Adding strictly correlated electrons to 8 sites of a square lattice

A finite lattice model has any number of electrons, at most one per site. The sites are A (0,0), B (1,0), C (4,0), D (5,0), E (4,1), F (5,1), G (4,2), H (5,2):

  A B     C D
          E F
          G H

The gate-screened pair energy 120(1/r − 1/√(r² + 9)) is rounded to w = 82, 49, 27, 22, 12, 10, 8, 6, 6, 5, 3, 3, 3 at squared distances r² = 1, 2, 4, 5, 9, 10, 13, 16, 17, 20, 25, 26, 29. For 0 ≤ x ≤ 0.9 the mean occupations are ρ = A x, B 0.1 + x, C 0.7, D 0.9, E 0.5, F 0.6, G 0.1 + x, H 0.5. A plan is a mixture of configurations (lists of occupied sites) with these means, and V(x) is the least mean repulsion of any plan.

The pair energies are
   B  C  D  E  F  G  H
A 82  6  3  6  3  5  3
B    12  6 10  6  8  5
C       82 82 49 27 22
D          49 82 22 27
E             82 82 49
F                49 82
G                   82

Lower bounds. For a potential u on the sites, let c be the least of repulsion minus summed u over the 256 configurations. Averaging over a plan gives V(x) ≥ c + Σ u_i ρ_i(x), a line of slope u_A + u_B + u_G. Each u below is optimal at the stated x, and a configuration that attains c is in brackets.
1. At x = 0, u = (12, 21, 186, 186, 186, 214, 98, 126) has c = 225 − 598 = −373 (ACDF) and Σuρ = 593.9 + 131x, so V ≥ 220.9 + 131x.
2. At x = 0.9, u = (105, 123, 231, 217, 284, 272, 226, 216) has c = 670 − 1402 = −732 (ABCDEGH) and Σuρ = 805.1 + 454x, so V ≥ 73.1 + 454x.
3. Lines 1 and 2 cross at x ≈ 0.46, where u = (94, 109, 198, 192, 251, 247, 194, 191) has c = 240 − 837 = −597 (ABDEH) and Σuρ = 710.9 + 397x, so V ≥ 113.9 + 397x.
4. Lines 1 and 3 cross at x ≈ 0.40, where u = (18, 33, 198, 192, 251, 247, 194, 191) has c = 329 − 850 = −521 (ACDEH) and Σuρ = 703.3 + 245x, so V ≥ 182.3 + 245x.
5. Lines 2 and 3 cross at x ≈ 0.72, where u = (99, 114, 222, 212, 275, 267, 218, 211) has c = 442 − 1132 = −690 (ABCDFG) and Σuρ = 782.6 + 431x, so V ≥ 92.6 + 431x.
6. Lines 1 and 4 cross at x ≈ 0.34, where u = (17, 32, 197, 192, 222, 247, 133, 158) has c = 328 − 786 = −458 (ACDFG) and Σuρ = 665.4 + 182x, so V ≥ 207.4 + 182x.
7. Lines 3 and 5 cross at x ≈ 0.63, where u = (99, 114, 203, 195, 256, 250, 199, 194) has c = 442 − 1060 = −618 (ABCDFG) and Σuρ = 723.9 + 412x, so V ≥ 105.9 + 412x.
8. Lines 2 and 5 cross at x ≈ 0.85, where u = (99, 117, 225, 214, 278, 269, 221, 213) has c = 442 − 1145 = −703 (ABCDFG) and Σuρ = 790.8 + 437x, so V ≥ 87.8 + 437x.
9. Lines 1 and 6 cross at x ≈ 0.26, where u = (17, 28, 193, 189, 192, 218, 103, 129) has c = 328 − 720 = −392 (ACDFG) and Σuρ = 609.6 + 148x, so V ≥ 217.6 + 148x.
10. Lines 4 and 6 cross at x ≈ 0.40, where u = (18, 33, 198, 192, 223, 247, 133, 158) has c = 329 − 789 = −460 (ACDEH) and Σuρ = 666.7 + 184x, so V ≥ 206.7 + 184x.
11. Lines 2 and 8 cross at x ≈ 0.86, where u = (100, 118, 226, 214, 279, 269, 221, 213) has c = 444 − 1150 = −706 (ABCDEH) and Σuρ = 792.1 + 439x, so V ≥ 86.1 + 439x.
12. Lines 1 and 9 cross at x ≈ 0.19, where u = (12, 22, 187, 187, 187, 216, 98, 127) has c = 225 − 602 = −377 (ACDF) and Σuρ = 597.8 + 132x, so V ≥ 220.8 + 132x.

Upper bounds. At both ends, and wherever the highest line changes, a plan attains it:
x = 0: 0.3 CDF + 0.2 CDEH + 0.1 BDEH + 0.1 CDFG + 0.1 CFH + 0.1 DEF + 0.1 DEH costs 0.3·213 + 0.2·311 + 0.1·146 + 0.1·311 + 0.1·153 + 0.1·213 + 0.1·125 = 220.9.
Lines 1 and 12, x = 0.1: 0.2 BDEH + 0.2 CDEH + 0.2 CDF + 0.2 CDFG + 0.1 ACFH + 0.1 DEF costs 0.2·146 + 0.2·311 + 0.2·213 + 0.2·311 + 0.1·165 + 0.1·213 = 234.
Lines 12 and 9, x = 3.2/16 = 0.2: 0.3 CDFG + 0.2 BDEH + 0.2 CDEH + 0.1 ACDF + 0.1 ACFH + 0.1 BDEF costs 0.3·311 + 0.2·146 + 0.2·311 + 0.1·225 + 0.1·165 + 0.1·235 = 247.2.
Lines 9 and 6, x = 10.2/34 = 0.3: 0.3 ACDFG + 0.2 BDEH + 0.2 CDEH + 0.1 BCFH + 0.1 BDEF + 0.1 CDFG costs 0.3·328 + 0.2·146 + 0.2·311 + 0.1·176 + 0.1·235 + 0.1·311 = 262.
Lines 6 and 10, x = 0.7/2 = 0.35: 0.35 ACDFG + 0.25 BDEH + 0.15 CDEH + 0.1 BCDFG + 0.05 BCFH + 0.05 BDEF + 0.05 CEFH costs 0.35·328 + 0.25·146 + 0.15·311 + 0.1·343 + 0.05·176 + 0.05·235 + 0.05·366 = 271.1.
Lines 10 and 4, x = 24.4/61 = 0.4: 0.4 ACDFG + 0.3 BDEH + 0.1 BCDFG + 0.1 BCEFH + 0.1 CDEH costs 0.4·328 + 0.3·146 + 0.1·343 + 0.1·399 + 0.1·311 = 280.3.
Lines 4 and 3, x = 68.4/152 = 0.45: 0.3 ACDFG + 0.25 BDEH + 0.15 ACDEH + 0.15 BCDFG + 0.05 BCEFH + 0.05 BCFGH + 0.05 BDEFG costs 0.3·328 + 0.25·146 + 0.15·329 + 0.15·343 + 0.05·399 + 0.05·342 + 0.05·396 = 292.55.
Lines 3 and 7, x = 8/15: 7/30 BCDFG + 0.2 ACDEH + 1/6 ABDEH + 1/6 ACDFG + 0.1 BCFGH + 0.1 BDEFG + 1/30 BDEGH costs (7/30)·343 + 0.2·329 + (1/6)·240 + (1/6)·328 + 0.1·342 + 0.1·396 + (1/30)·340 = 9769/30.
Lines 7 and 5, x = 13.3/19 = 0.7: 0.2 ABCDFG + 0.2 ABDEGH + 0.2 ACDEH + 0.2 BCDFG + 0.1 ABCFGH + 0.1 BDEFG costs 0.2·442 + 0.2·439 + 0.2·329 + 0.2·343 + 0.1·441 + 0.1·396 = 394.3.
Lines 5 and 8, x = 4.8/6 = 0.8: 0.4 ABCDFG + 0.2 ABDEGH + 0.1 ABCFGH + 0.1 ACDEGH + 0.1 BCDEH + 0.1 BDEFG costs 0.4·442 + 0.2·439 + 0.1·441 + 0.1·547 + 0.1·344 + 0.1·396 = 437.4.
Lines 8 and 11, x = 1.7/2 = 0.85: 0.4 ABCDFG + 0.2 ABDEGH + 0.1 ABCFGH + 0.1 ABDEFG + 0.1 BCDEGH + 0.05 ACDEGH + 0.05 BCDEH costs 0.4·442 + 0.2·439 + 0.1·441 + 0.1·495 + 0.1·565 + 0.05·547 + 0.05·344 = 459.25.
Lines 11 and 2, x = 13/15: 0.4 ABCDFG + 0.2 ABDEGH + 2/15 BCDEGH + 0.1 ABCFGH + 0.1 ABDEFG + 1/30 ABCDEH + 1/30 ACDEGH costs 0.4·442 + 0.2·439 + (2/15)·565 + 0.1·441 + 0.1·495 + (1/30)·444 + (1/30)·547 = 13997/30.
x = 0.9: 0.4 ABCDFG + 0.2 ABDEGH + 0.1 ABCDEGH + 0.1 ABCFGH + 0.1 ABDEFG + 0.1 BCDEGH costs 0.4·442 + 0.2·439 + 0.1·670 + 0.1·441 + 0.1·495 + 0.1·565 = 481.7.
Mixing neighbouring plans attains it in between, so V is exact throughout. Its greatest sag below its end-to-end chord is 58.75, and relative to that the largest gap was 25% with 2 lines, 12% with 3, 6.4% with 4 or 5, 2.4% with 6, 2.0% with 7 or 8 and 0.16% with 9 to 11.

At a kink two potentials are optimal, so their difference stops a combination of counts n from fluctuating:
x | slope | in every optimal plan
0.1 | 131 → 132 | 2n(F) + n(BCDEH) = 4
0.2 | 132 → 148 | 6n(BC) + 5n(AEG) + 2n(DFH) = 15, and also n(BC) = 1
0.3 | 148 → 182 | 30n(EG) + 29n(FH) + 4n(BC) + 3n(D) = 66, and also n(BCD) = 2
0.35 | 182 → 184 | n(ABCE) = 2
0.4 | 184 → 245 | 61n(G) + 33n(H) + 28n(E) = 61, and also n(EG) = 1
0.45 | 245 → 397 | n(AB) = 1
8/15 | 397 → 412 | 5n(ABCEG) + 3n(DFH) = 21
0.7 | 412 → 431 | 19n(CEG) + 17n(DFH) = 72
0.8 | 431 → 437 | 3n(BCEG) + 2n(DFH) = 13
0.85 | 437 → 439 | n(ABCE) = 3
13/15 | 439 → 454 | 5n(ABCEG) + 3n(DFH) = 26
For any bias b between 245 and 397, V(x) − bx is least at x = 0.45. Of the slope's overall rise of 323, the kinks where the total number is sharp carry 16 at x = 0.2 (four electrons), 15 at x = 8/15 (five electrons) and 15 at x = 13/15 (six electrons).